The first electron miniband of a GaAs/AlGaAs superlattice with four layers in 14 nm

At zero in-plane momentum, an electron's envelope u(z) has H = −(d/dz) p (d/dz) + V, with p = (38.1/m) meV nm² for a relative mass m. These model layers repeat without end:

layer | material | d (nm) | V (meV) | m
1 | Al0.3Ga0.7As | 1.5 | 250 | 0.092
2 | GaAs | 5 | 0 | 0.067
3 | Al0.2Ga0.8As | 1.5 | 165 | 0.084
4 | GaAs | 6 | 0 | 0.067

Enclose miniband 1 for all Bloch vectors, in meV.

All bounds are rounded outwards (lower ones down, upper ones up). Widths, gaps and percentages come from the printed bounds.

A free (Neumann) cut lets u jump, so it can only lower the levels. A hard (Dirichlet) one forces u = 0, and can only raise them. Neither leaves any dependence on the Bloch vector. Cutting all four interfaces leaves boxes with levels V + p(jπ/d)², from j = 0 if free and j = 1 if hard. Here p ≈ 414.13, 568.7, 453.6, 568.7 and pπ²/d² ≈ 1817, 224.5, 1990, 155.9. Rounded outwards, the free levels start 0, 0 and the hard ones 156, 225.

Cutting through the middles of layers 1 and 3 leaves two wells.

between layers | lowest free levels ≥ | lowest hard levels ≤
1 and 3 | 39.1 | 121.9
3 and 1 | 32.5, 172.2 | 92.5, 373.6

Sorted, these put miniband 1 in [32.5, 92.5] and miniband 2 above 39.1, which doesn't separate them.

Each level is certified by a count. A layer's solution with end values u and w gives ⟨H − E⟩ = a(u² + w²) − 2buw, where q = √(|E − V|/p), a = pq cot qd and b = pq/sin qd (hyperbolic if E < V). Adding these forms gives an exact Schur complement, a cyclic matrix in which neighbouring interfaces couple by −b (the last by +b if u is antiperiodic). So the levels below E number Σ ⌊qd/π⌋, over layers with E > V, plus that matrix's negative pivots (Wittrick–Williams).

By Floquet theory the bottom of miniband 1 is the first periodic level. At E = 35.3, with p and q unrounded in the later columns:

layer | E − V | q | qd | a | b
1 | −214.7 | 0.7200 | 1.080 | 375.919 | 228.914
2 | 35.3 | 0.2492 | 1.246 | 47.746 | 149.510
3 | −129.7 | 0.5347 | 0.802 | 364.609 | 272.235
4 | 35.3 | 0.2492 | 1.495 | 10.773 | 142.090

From the interface before layer 1, the diagonal is 386.692, 423.665, 412.355, 375.382 and the corner entry −142.090. These rounded entries have pivots 387, 288, 335, 0.57, of the same signs as the exact ones, so the count is 0 + 0 = 0 and the bottom is above 35.3.

The top of miniband 1 is the first antiperiodic level. At E = 53.1:

layer | E − V | q | qd | a | b
1 | −196.9 | 0.6895 | 1.034 | 368.16 | 232.38
2 | 53.1 | 0.3056 | 1.528 | 7.46 | 173.93
3 | −111.9 | 0.4967 | 0.745 | 356.36 | 276.12
4 | 53.1 | 0.3056 | 1.833 | −46.72 | 179.94

From the interface before layer 1, the diagonal is 321.44, 375.62, 363.82, 309.64 and the corner entry 179.94. These rounded entries have pivots 321, 208, 218, −0.68, of the same signs as the exact ones, so the count is 0 + 1 = 1 and the top is below 53.1.

Bisecting on the same count gives the levels for each choice of cut:

cut at | bottom ≥ | top ≤ | excess over the last row's width | time
every interface | 0 | 156 | 781% | –
every barrier | 32.5 | 92.5 | 239% | 0.1 s
middle of layer 1 only | 35.1 | 54.0 | 6.7% | 58 ms on average
middle of layer 2 only | 34.5 | 55.0 | 16% | –
middle of layer 3 only | 34.9 | 63.7 | 63% | –
middle of layer 4 only | 34.5 | 64.7 | 71% | –
no cut | 35.33 | 53.04 | – | 50 ms

The free cut in layer 3 loses about 0.43 at the bottom. Adding γu² just after it and subtracting γu² just before it changes nothing in the uncut crystal, but makes the bound 35.23 at γ = 9.1, 35.33 at γ = 18 and 34.93 at γ = 36 meV nm. These γ are chosen from the uncut crystal's edge state, as about half, once and twice its p(du/dz)/u ≈ 18.2 there.

With no cut, the bottom is also at most 35.34 and the top at least 53.03, so the width lies in [17.69, 17.71]. Miniband 2 starts in [67.28, 67.29], so the gap above lies in [14.24, 14.26].